Size consistency of a 2-RDM bound: the π electrons of formaldoxime with its C–N–O angle at 75°, far from 4 electrons in 4 orbitals of triplet propynal with its C2–C1–H5 angle at 115°

A. Formaldoxime (CH₃NO, SMILES C=NO), with its C–N–O angle set to 75°. Bond lengths in Å: C–N 1.26. We keep 4 electrons in 3 atom-centred combinations of RHF/cc-pVDZ orbitals, and freeze the other 20. They are 1 = p(C), 2 = p(N), 3 = p(O).

B. Triplet propynal (C₃H₂O, SMILES C#CC=O, with its heavy atoms numbered from the left), with its C2–C1–H5 angle set to 115°. Bond lengths in Å: C1–C2 1.24; C2–C3 1.35; C3–O 1.25. We keep 4 electrons in 4 localized ROHF/6-31G orbitals of the triplet, and freeze the other 24. Filled in the mean field: 4 = π(C1–C2). Half filled: 5 = p(O), 6 = sp(C1) + p(C3) − p(O). Empty: 7 = π*(C1–C2–C3).

H = Σ h_pq E_pq + ½ Σ (pq|rs)(E_pq E_rs − δ_qr E_ps), where E_pq = a_p†a_q + b_p†b_q, and a and b annihilate up and down electrons. Our bounds are for this finite model, defined by these rounded integrals, with h_pq = h_qp, (pq|rs) = (qp|rs) = (rs|pq) and all others zero. All energies are in millihartree.
h11 = −1316, h22 = −1598, h33 = −1972, h44 = −1367, h55 = −1372, h66 = −1204, h77 = −981, h12 = −164, h13 = −58, h23 = −104, h45 = −5, h46 = −57, h47 = 47, h56 = −4, h57 = −3, h67 = −7
(11|11) = 619, (11|22) = 363, (11|33) = 294, (22|22) = 738, (22|33) = 340, (33|33) = 785, (44|44) = 425, (44|55) = 197, (44|66) = 329, (44|77) = 420, (55|55) = 755, (55|66) = 319, (55|77) = 261, (66|66) = 370, (66|77) = 365, (77|77) = 473
(12|12) = 7, (13|13) = 1, (23|23) = 3, (45|45) = 1, (46|46) = 90, (47|47) = 92, (56|56) = 6, (57|57) = 3, (67|67) = 97
(11|12) = −7, (11|13) = 2, (11|23) = 3, (22|12) = −11, (22|13) = 4, (22|23) = −1, (33|12) = 2, (33|13) = −2, (33|23) = −1, (44|45) = −3, (44|46) = −32, (44|47) = −31, (44|56) = 2, (44|67) = −64, (55|45) = 8, (55|46) = 62, (55|47) = 2, (55|56) = −2, (55|67) = 96, (66|46) = 27, (66|47) = 19, (66|57) = 1, (66|67) = 34, (77|45) = −2, (77|46) = 23, (77|47) = −58, (77|56) = 1, (77|57) = 2, (77|67) = −20
(12|23) = 1, (13|23) = 1, (45|46) = 2, (45|47) = −1, (45|56) = 1, (45|67) = 2, (46|47) = −42, (46|56) = −2, (46|57) = 1, (46|67) = 74, (47|67) = 7, (56|57) = 3, (56|67) = −2

A and B are so far apart that they don't interact, but we treat them as one system, with one electron removed, so N = 7. Does the error of a lower bound add over the two, and how cheaply can we bound the energy E of the lowest doublet to within 0.4, using no density matrix that covers a whole molecule? The variational 2-RDM (two-electron reduced density matrix) lower bound, or bootstrap, is a semidefinite program. Its unknowns are the one- and two-body moments (expectation values), and it minimizes ⟨H⟩ under conditions that the true state meets. The moments that it finds, the minimizer, need not be those of any state. They can be taken real, and averaged over spin rotations, the changes of orbitals' signs that leave H unchanged and a common phase of A's orbitals. For an open shell, averaging over rotations makes the program smaller but the bound weaker. We start with the sum rules ⟨N⟩ = 7, ⟨E_pq N⟩ = 7⟨E_pq⟩ and ⟨S²⟩ = ¾, and with ⟨O†O⟩ ≥ 0 for every O that removes two electrons (the P condition), adds two (Q) or moves one (G). At each step we try further conditions, going on to larger ones, up to a limit, if none gains much. We shortlist them by their results, and from that list keep the cheapest that meets the target, or else the cheapest that gains at least two thirds as much as the best.

For orbital 1, say, n1 = E11, m1 = 2 − n1, q1 = n1 − 1, S1 is its spin, and z1 and s1 project on zero and single occupation. A configuration lists the number of electrons in each orbital. The upper bound comes from a trial state, here the lowest doublet eigenvector, at −7994.695. Its main configurations, with their weights rounded down, are 1122100 64.2%, 0222100 20.9%, 2022100 7.8%, 1120120 2.2%, 0220120 0.74%, 1120111 0.73%. Numbers are computed in floating point unless they are called proved. Proved bounds are rounded outwards. Unproved energies and gains can be off by 1 in their last digit, as we round them so that they add up. Working uses the printed numbers, an expectation value given without working uses the unrounded moments, and a 0 may be a small number rounded.

The best way to share the electrons is A with 4 electrons and spin 0, at −4670.86358, and B with 3 electrons and spin ½, at −3323.83186. On each alone, P, Q and G leave gaps of 0.000 and 0.213, which add up to 0.213. H has no terms that link A and B, so equally good minimizers can differ in the moments that do, and a difference or violation there may cost no energy.

Step 1. P, Q and G give −8023.786, which leaves a gap of 29.091. We show a few of the moments, rounded, in units of 10⁻³. We mostly pick ones that differ a lot from the trial state's, or that a test below depends on.
moment | meaning | trial state | minimizer
n6 | electrons in orbital 6 | 88 | 363
q1 | excess electrons in p(C) of A | −140 | −238
m4n7 | holes in π(C1–C2) of B times electrons in π*(C1–C2–C3) of B | 50 | 113
q2m3 | excess electrons in p(N) of A times holes in p(O) of A | 7 | 57
q5n6 | excess electrons in p(O) of B times electrons in orbital 6 | 0 | −66
S2·S5 | spin correlation of p(N) of A and p(O) of B | 0 | −92
E23 | an electron from p(O) of A to p(N) of A | 75 | 200
Against the trial state, the minimizer changes the terms of H that move no electrons by −30.50. Among the others, it saves most on moving an electron from p(O) of A to p(N) of A (−25.87), then an electron from π(C1–C2) of B to π*(C1–C2–C3) of B (−18.18), then an electron from p(O) of A to p(C) of A (−12.10).

From the trial state to the minimizer, A's mean number of electrons goes 4.0000 → 3.6747, its variance 0.0000 → 0.0158 and its squared spin 0.0000 → 0.3106. A's energy changes by +110.275, and B's by −139.366.

At each step we separately build a bound on each molecule's own energy, and may reserve a numbered test for one of them, even if other kinds of test promise more. To find the other numbered tests, we scan thousands of simple inequalities at the minimizer, and pick a few that it breaks, favouring short ones with a large estimated gain.

(1) An odd number of electrons in p(C) of A and p(N) of A leaves a net spin. With Y = q1 + q2 − 2 m3 + 1 and T = S1 + S2, Y + 2Tz is odd, so its square is at least 1, and averaging over rotations gives 3Y² + 4T² ≥ 3.
⟨Y²⟩ = ⟨3 + 2 q1 + 2 q2 − s1 − s2 + 8 z3 + 2 q1q2 − 4 q1m3 − 4 q2m3⟩ = 3000 + 2(−238) + 2(58) − 669 − 729 + 8(0) + 2(−228) − 4(27) − 4(57) = 450
⟨T²⟩ = ⟨¾ s1 + ¾ s2 + 2 S1·S2⟩ = ¾(669) + ¾(729) + 2(−405) = 238.5
⟨3Y² + 4T² − 3⟩ = 3(450) + 4(238.5) − 3000 = −696, which is impossible. The trial state gives 0.

(2) X = m3 − q1 − q2, or 4 less the electrons in molecule A, takes integer values, so X² ≥ X.
⟨X⟩ = ⟨m3 − q1 − q2⟩ = 145 − (−238) − 58 = 325
⟨X²⟩ = ⟨2 + m3 − s1 − s2 + 2 z3 + 2 q1q2 − 2 q1m3 − 2 q2m3⟩ = 2000 + 145 − 669 − 729 + 2(0) + 2(−228) − 2(27) − 2(57) = 123
⟨½X(X − 1)⟩ = ½(123) − ½(325) = −101, which is impossible. The trial state gives 0.

(3) Let F be the part of H on molecule B.
Diagonalizing it for each number of electrons and spin that can occur there, and rounding down to eighths, shows that F is at least: (0, 0) 0, (1, ½) −1391.125, (2, 0) −2547.125, (2, 1) −2548.5, (3, ½) −3323.875, (3, 3/2) −3210.125, (4, 0) −3629.375, (4, 1) −3640, (4, 2) −3322, (5, ½) −3583, (5, 3/2) −3322.25, (6, 0) −3237.25, (6, 1) −2989.375, (7, ½) −2263.25, (8, 0) −839.
With X = n4 + n5 + n6 + n7 − 3, it follows that F ≥ L = −3324 − 316 X. This is a subsystem constraint.
As plain numbers, the minimizer has ⟨F⟩ = −3463.2 and ⟨X⟩ = 0.3253, so ⟨F − L⟩ = −3463.2 + 3324 + 316(0.3253) ≈ −36.41, which is impossible. The trial state gives 0.17.

Erdahl's T1 condition is ⟨O†O + OO†⟩ ≥ 0 for any sum O of products of three annihilators. The three-body terms cancel. T2 is like T1, but for products of a creator followed by two annihilators. Braces limit O to some orbitals. Doublet or quartet limits O to that spin. We can ask that a few orbitals have a positive reduced density matrix, with only the electron numbers and spins that the other orbitals can complete. Its higher moments are new unknowns, shared with any other condition on those orbitals.
A condition's cost is its number of Lagrange multipliers: one for an equation or inequality, and r(r + 1)/2 for each spin block with r rows, which makes 3724 for P, Q and G. Its least eigenvalue is that of its matrix at the current minimizer, in the moments' units, with a row for each distinct product of operators. Its gain is the rise in the bound when we add it and solve again. A density matrix has a row for each allowed state. Higher moments are chosen to make the least eigenvalue as large as possible, even where kept conditions share them.
We usually include T1 or T2 on one whole molecule, drawn at random. To search for good orbitals for another condition, we estimate the gains of many choices, solve with up to three of the most promising, and list the best. Other candidates may just take the orbitals of a numbered test. In all we solve with 18 conditions, and list 10.
condition | cost | least eigenvalue | gain
(3) alone | 1 | – | 28.045
(1) alone | 1 | – | 9.536
(2) alone | 1 | – | 28.632
density matrix of {4,6} | 15 | −5.0 | 1.660
(2) for every choice of orbitals | 35 | – | 28.632
T2 on {4,5} | 39 | −19 | 1.180
quartet T2 on {4,6,7} | 45 | −12 | 2.527
(1) for every choice of orbitals | 105 | – | 10.173
doublet T1 on {1,2,3,5} | 210 | −51 | 21.883
T2 on {4,5,6,7} | 2380 | −26 | 5.829
We keep (2) alone, and the gap falls to 0.459.

Step 2. The unit is now 10⁻⁴.
moment | meaning | trial state | minimizer
q5 | excess electrons in p(O) of B | −1 | 12
m4q5 | holes in π(C1–C2) of B times excess electrons in p(O) of B | 0 | −114
S1·S5 | spin correlation of p(C) of A and p(O) of B | 0 | −145
S5·S6 | spin correlation of p(O) of B and orbital 6 | 12 | 135
E74² | a pair from π(C1–C2) of B to π*(C1–C2–C3) of B | −1626 | −1686

A's mean number of electrons goes 4.0000 → 3.9971, its variance 0.0000 → 0.0029 and its squared spin 0.0000 → 0.0021. A's energy changes by +1.171, and B's by −1.630.

(4) An orbital that is empty or doubly occupied acts as a spin ½ (Anderson's pseudospin), which adding a pair flips. W = ¼[(n4 − 1)(n5 − 1) + (E45² + E54²)] is a product of the pseudospins of π(C1–C2) of B and p(O) of B. It is ¼ or −¾ if neither is singly occupied, and otherwise 0. So W ≤ ¼(1 − s5).
⟨¼(1 − s5) − W⟩ = ⟨¼ − ¼ q5 − ¼ s5 + ¼ m4q5 − ½ E54²⟩ = 2500 − ¼(12) − ¼(9985) + ¼(−114) − ½(3) = −29.25, which is impossible. The trial state gives 0.2.

(5) The spin of p(O) of B can couple to orbital 6 only while that holds one electron, and S5·S6 is −¾ in a singlet and ¼ in a triplet. So S5·S6 ≤ ¼ s6.
⟨¼ s6 − S5·S6⟩ = ¼(214) − 135 = −81.5, which is impossible. The trial state gives 41.

(6) Let F be the part of H on molecule B.
Diagonalizing it for each number of electrons and spin that can occur there shows that F is at least: (0, 0) 0, (1, ½) −1391.125, (2, 0) −2547.125, (2, 1) −2548.5, (3, ½) −3323.875, (3, 3/2) −3210.125, (4, 0) −3629.375, (4, 1) −3640, (4, 2) −3322, (5, ½) −3583, (5, 3/2) −3322.25, (6, 0) −3237.25, (6, 1) −2989.375, (7, ½) −2263.25, (8, 0) −839.
With X = n4 + n5 + n6 + n7 − 3 and T = S4 + S5 + S6 + S7, it follows that F ≥ L = −3352.625 − 546 X + 182 X² + 38 T².
As plain numbers, the minimizer has ⟨F⟩ = −3325.46, ⟨X⟩ = 0.0029, ⟨X²⟩ = 0.0029 and ⟨T²⟩ = 0.7862, so ⟨F − L⟩ = −3325.46 + 3352.625 + 546(0.0029) − 182(0.0029) − 38(0.7862) = −1.655, which is impossible. The trial state gives 0.29. Mixing in 1.655/1.945 ≈ 85% of the trial state would repair it, so alone it can close at most that much of the gap.

Three sets in braces give the orbitals for each of O's three factors.
We solve with 11 conditions, and list 7.
condition | cost | least eigenvalue | gain
(6) alone | 1 | – | 0.031
density matrix of {4,5} | 15 | −18 | 0.107
density matrix of {5,6} | 15 | −41 | 0.099
doublet T1 on {5}{4,5}{6,7} | 21 | −105 | 0.182
quartet T2 on {4,6,7} | 45 | −2.2 | 0.026
T1 on {4,5}{5,6}{5,7} | 76 | −109 | 0.253
T1 on {4,5,6,7} | 220 | −111 | 0.404
We keep the density matrix of {4,5}, and the gap falls to 0.352.

In place of our additions, the density matrices of {1,2,3} and {4,5,6,7} would treat each molecule exactly, cost 1048 and leave 0.000. Since H conserves A's number of electrons, we could also fix it with further sum rules, and take the least of the bounds for all possible numbers. For those nearest the trial state's, P, Q and G alone then give −7908.776 for 3, −7994.915 for 4 and −6968.540 for 5.

T2′ extends T2 by letting each of its two squares add its own single annihilators, on any of the same orbitals, to O.
Our two additions cost 16, and meet the target. Leaving out each addition in turn would lose 27.553 and 0.107. For comparison, P, Q and G would leave 0.055 with all of T1 at a cost of 6958, or 16.826 with all of T2′ at a cost of 74781.

For the member of the multiplet with Sz = S, which S₊ annihilates, instead of the average over rotations, P, Q and G alone would cost 10675 and leave an energy gap of 26.258.

For the conditions that we kept, the Lagrange multipliers write H as a constant plus terms with nonnegative expectation values (a sum-of-squares certificate, too long to print). Rounding them and the trial state, checking in exact arithmetic and rounding the result outwards proves −7995.048 ≤ E ≤ −7994.695.
Evaluating the certificate in the trial state shows where the remaining gap is, rounded so as to add up: 0.063 in P, 0.014 in Q, 0.273 in G and 0.002 in the density matrix of {4,5}. The other condition has under 0.001.